Free fermions in disguise: an open chain of six spins with multi-spin terms

Each site has a spin ½ with Pauli matrices X, Y, Z, and a string is a product of these. Enclose the lowest eigenvalue E₀ of
  (a) H = −X₁ − Z₁X₂ − Z₁Z₂X₃ − Z₁Z₂Z₃X₄ − Z₄X₅ − Z₅X₆
  (b) H = −3X₁ − 3Z₁X₂ − 2Z₁Z₂X₃ − 3Z₁Z₂Z₃X₄ − 3Z₄X₅ − 2Z₅X₆
  (c) H = −X₁ − 2Z₁X₂ − Z₁Z₂X₃ − Z₁Z₂Z₃X₄ − Z₄X₅ − Z₅X₆
  (d) H = −3X₁ − 2Z₁X₂ − 3Z₁Z₂X₃ − Z₁Z₂Z₃X₄ − 2Z₄X₅ − Z₅X₆

Bounds, including intermediate ones, are rounded outwards (lower ones down, upper ones up). Percentages come from the rounded numbers as printed.

(a) A sum Σ aP of mutually anticommuting strings squares to Σ a², so it is at least −√(Σ a²). Splitting the terms into such groups,
  −X₁ − Z₁X₂ − Z₁Z₂X₃ − Z₁Z₂Z₃X₄ ≥ −√(1 + 1 + 1 + 1) = −2
  −Z₄X₅ − Z₅X₆ ≥ −√(1 + 1) = −√2
and E₀ ≥ −2 − √2 ≥ −3.4143.

Among earlier terms, the j-th anticommutes with just those from number k on, where k = 1, 1, 1, 4, 5 for j = 2 to 6. As k never falls, the anticommutation graph is a unit interval graph, with no claw and no chordless cycle beyond triangles. By the theorem of Fendley and of Elman, Chapman and Flammia, the levels are then all the sums Σ ±ε, where the 1/ε² are the roots of Q(u), the sum over commuting subsets of terms of Π(−u·coefficient²). Let Qⱼ be Q for the first j terms. A subset either omits the j-th term or omits its neighbours. From Q₀ = 1,
  Q₁ = Q₀ − uQ₀ = 1 − u
  Q₂ = Q₁ − uQ₀ = 1 − 2u
  Q₃ = Q₂ − uQ₀ = 1 − 3u
  Q₄ = Q₃ − uQ₀ = 1 − 4u
  Q₅ = Q₄ − uQ₃ = 1 − 5u + 3u²
  Q₆ = Q₅ − uQ₄ = 1 − 6u + 7u²
So x = ε² is a root of x² − 6x + 7:
  ε² = 3 − √2, so 1.259 < ε < 1.26
  ε² = 3 + √2, so 2.101 < ε < 2.102

Hence E₀ ≥ −1.26 − 2.102 = −3.362 and E₀ ≤ −3.360, with a gap of at least 2.518 to the next distinct level. Numerically (uncertified) E₀ ≈ −3.3603, so the first bound was 1.6% too low.

(b) Grouping the terms,
  −3X₁ − 3Z₁X₂ − 2Z₁Z₂X₃ − 3Z₁Z₂Z₃X₄ ≥ −√(9 + 9 + 4 + 9) = −√31
  −3Z₄X₅ − 2Z₅X₆ ≥ −√(9 + 4) = −√13
and E₀ ≥ −√13 − √31 ≥ −9.1734.

From Q₀ = 1,
  Q₁ = Q₀ − 9uQ₀ = 1 − 9u
  Q₂ = Q₁ − 9uQ₀ = 1 − 18u
  Q₃ = Q₂ − 4uQ₀ = 1 − 22u
  Q₄ = Q₃ − 9uQ₀ = 1 − 31u
  Q₅ = Q₄ − 9uQ₃ = 1 − 40u + 198u²
  Q₆ = Q₅ − 4uQ₄ = 1 − 44u + 322u²
So x = ε² is a root of x² − 44x + 322:
  ε² = 22 − 9√2, so 3.045 < ε < 3.046
  ε² = 22 + 9√2, so 5.893 < ε < 5.894

Hence E₀ ≥ −3.046 − 5.894 = −8.94 and E₀ ≤ −8.938, with a gap of at least 6.09 to the next distinct level. Numerically E₀ ≈ −8.9380, so the first bound was 2.6% too low.

(c) Grouping the terms,
  −X₁ − 2Z₁X₂ − Z₁Z₂X₃ − Z₁Z₂Z₃X₄ ≥ −√(1 + 4 + 1 + 1) = −√7
  −Z₄X₅ − Z₅X₆ ≥ −√(1 + 1) = −√2
and E₀ ≥ −√2 − √7 ≥ −4.0600.

From Q₀ = 1,
  Q₁ = Q₀ − uQ₀ = 1 − u
  Q₂ = Q₁ − 4uQ₀ = 1 − 5u
  Q₃ = Q₂ − uQ₀ = 1 − 6u
  Q₄ = Q₃ − uQ₀ = 1 − 7u
  Q₅ = Q₄ − uQ₃ = 1 − 8u + 6u²
  Q₆ = Q₅ − uQ₄ = 1 − 9u + 13u²
So x = ε² is a root of x² − 9x + 13:
  ε² = 9/2 − √29/2, so 1.344 < ε < 1.345
  ε² = 9/2 + √29/2, so 2.681 < ε < 2.682

Hence E₀ ≥ −1.345 − 2.682 = −4.027 and E₀ ≤ −4.025, with a gap of at least 2.688 to the next distinct level. Numerically E₀ ≈ −4.0263, so the first bound was 0.84% too low.

(d) Grouping the terms,
  −3X₁ − 2Z₁X₂ − 3Z₁Z₂X₃ − Z₁Z₂Z₃X₄ ≥ −√(9 + 4 + 9 + 1) = −√23
  −2Z₄X₅ − Z₅X₆ ≥ −√(4 + 1) = −√5
and E₀ ≥ −√5 − √23 ≥ −7.0319.

From Q₀ = 1,
  Q₁ = Q₀ − 9uQ₀ = 1 − 9u
  Q₂ = Q₁ − 4uQ₀ = 1 − 13u
  Q₃ = Q₂ − 9uQ₀ = 1 − 22u
  Q₄ = Q₃ − uQ₀ = 1 − 23u
  Q₅ = Q₄ − 4uQ₃ = 1 − 27u + 88u²
  Q₆ = Q₅ − uQ₄ = 1 − 28u + 111u²
So x = ε² is a root of x² − 28x + 111:
  ε² = 14 − √85, so 2.186 < ε < 2.187
  ε² = 14 + √85, so 4.818 < ε < 4.819

Hence E₀ ≥ −2.187 − 4.819 = −7.006 and E₀ ≤ −7.004, with a gap of at least 4.372 to the next distinct level. Numerically E₀ ≈ −7.0051, so the first bound was 0.38% too low.